Stretching zero-point energy of methyl azide

Consider the 6 bonds of methyl azide (SMILES CN=[N+]=[N-]), leaving out all other motion: 1 is C–N (1.462 Å, a = 1.94 Å⁻¹); 2 is N–N (1.226 Å, a = 2.62 Å⁻¹); 3 is N–N (1.139 Å, a = 2.45 Å⁻¹); 4 and 5 are C–H (1.105 Å, a = 1.97 Å⁻¹); 6 is C–H (1.097 Å, a = 1.92 Å⁻¹). With Δrᵢ a bond's extension and aᵢ its Morse parameter, let xᵢ = aᵢΔrᵢ ∈ ℝ, pᵢ = −i∂/∂xᵢ and yᵢ = 1 − exp(−xᵢ). Wilson's kinetic matrix and B3LYP/def2-SVP force constants, rounded and without couplings under 0.4%, give symmetric matrices g and f. In cm⁻¹, H = p·gp + y·fy, with

p·gp = 9.82p₁² + 16.5p₂² + 14.5p₃² + 70.4(p₄² + p₅²) + 66.8p₆² − 5.7p₁p₂ − 4(p₁p₄ + p₁p₅) − 3.1p₁p₆ − 15p₂p₃ − 3.5p₄p₅ − 3.4(p₄p₆ + p₅p₆),
y·fy = 33300(y₁² + y₄² + y₅²) + 43200y₂² + 81100y₃² + 37300y₆² + 2200y₁y₂ − 1300y₁y₃ + 2500(y₁y₄ + y₁y₅) + 1400y₁y₆ + 9000y₂y₃ − 320(y₂y₄ + y₂y₅) + 480(y₃y₄ + y₃y₅) + 470y₄y₅ + 360(y₄y₆ + y₅y₆).

Bound its lowest eigenvalue E. All claims are about this model, not about experiment.

Bounds, including any figure marked "at least", are rounded outwards (lower ones down, upper ones up); within lower bounds, ε and d·η/2 are rounded up, and the bonds' energies down. The percentages below come from the printed numbers.

Uncoupled, each bond would be a Morse oscillator with energy √(gᵢᵢfᵢᵢ) − gᵢᵢ/4, in all 569.389 + 840.150 + 1080.787 + 2·1513.517 + 1561.793 = 7079.153. Since |2gᵢⱼpᵢpⱼ| ≤ ε(gᵢᵢpᵢ² + gⱼⱼpⱼ²) for ε = |gᵢⱼ|/√(gᵢᵢgⱼⱼ), and likewise for f, paying for the cross terms leaves the shares (0.561, 0.291, 0.515, 0.873, 0.873, 0.889) of the gᵢᵢ and (0.861, 0.883, 0.9, 0.938, 0.938, 0.968) of the fᵢᵢ. So E ≥ 396.05 + 426.76 + 736.41 + 2·1370.16 + 1449.45 = 5748.99, and with one quantum in bond 1 the next level is at least 6532.83.

Completing a square with any vector field F(x) gives p·gp ≥ div F − F·g⁻¹F. Take F = N(y − η) for a matrix N with diagonal d, so that div F = Σdᵢ(1 − yᵢ), and put η = f⁻¹d/2. What remains is a quadratic form, and

E ≥ tr N − d·η/2 whenever f − Nᵀg⁻¹N ⪰ 0.

For N = diag(415.1, 514.6, 805.2, 1469, 1469, 1516.4) that matrix has the pivots 14200, 19400, 8060, 2120, 1620, 0.229, and E ≥ 6189.3 − 51.09. The choice N = √(gf) makes the matrix vanish. Its trace is half the sum of the harmonic frequencies 1053.3, 1430.4, 2321.6, 3015.4, 3089.1, 3170.4, which before their rounding is at least 7040.11. It has d = (559.34, 793.83, 1049.23, 1529.98, 1529.98, 1577.76) and η = (0.00611, 0.00858, 0.00591, 0.0225, 0.0225, 0.0208), whose unrounded values give d·η/2 ≤ 59.02.

From above, take the product of exp(−bᵢ(1 − mᵢ)xᵢ + bᵢyᵢ), with b = (58.23, 51.17, 74.79, 21.75, 21.75, 23.63) and means ⟨y⟩ = m = (0.00628, 0.00914, 0.0061, 0.0225, 0.0225, 0.0208). Its energy is 3510.90 (kinetic) + 3510.70 (variances) + 59.84 (m·fm). Ritz's method multiplies it by polynomials in y. Each distance below is to the best opposite bound, 6981.09 or 6981.45, relative to the anharmonic correction 59.02.

method | bound | distance | time
N diagonal | ≥ 6138.21 | 1430% | 30 ms
N on bonds that meet (22 entries) | ≥ 6945.6 | 61% | 40 ms
N full (36 entries) | ≥ 6981.09 | 0.61% | 20 ms
degree 0 (1 function) | ≤ 7081.5 | 170% | 50 ms
degree 2 (28 functions) | ≤ 6987.7 | 11% | 50 ms
degree 4 (210 functions) | ≤ 6981.90 | 1.4% | 50 ms
degree 6 (924 functions) | ≤ 6981.48 | 0.66% | 70 ms
degree 8 (3003 functions) | ≤ 6981.45 | 0.61% | 200 ms

Temple's inequality cannot start, since 6532.83 is 449 below the trial energy. So 6981.09 ≤ E ≤ 6981.45 for methyl azide, and the uncoupled value is too high by at least 97.

Forcing some entries of N to zero, and maximizing its trace again, shows what the 5 kinds of pair with the largest |NᵢⱼNⱼᵢ| are worth; the loss is the fall in the lower bound. Couplings are relative to the geometric mean of the diagonal, and the correlation of the y's is the Ritz state's.

pairs | bonds | in g | in f | correlation | loss
(2,3) | N–N, N–N | −0.485 | 0.076 | −0.292 | 400
(1,2) | C–N, N–N | −0.224 | 0.029 | −0.134 | 120
(1,3) | C–N, N–N | 0 | −0.013 | −0.004 | 25
(4,6) (5,6) | C–H, C–H | −0.025 | 0.005 | −0.014 | 43
(1,4) (1,5) | C–N, C–H | −0.076 | 0.038 | −0.051 | 47

For other masses, recalculate the full N, and the Ritz value at degree 8 with b and m adapted to the new g. A deuteron on bond 4 makes g₄₄ = 37.97 and 6580.81 ≤ E ≤ 6581.16. A deuteron on bond 6 makes g₆₆ = 35.99 and 6567.73 ≤ E ≤ 6568.09. In this model deuterium therefore prefers bond 6 (C–H), by at least 12 cm⁻¹.

Gaps and ratios use the printed bounds unless stated. Intermediate decimals and uncertified values are each rounded from full precision. The final lower bound is that of the full N, kept to eight decimals.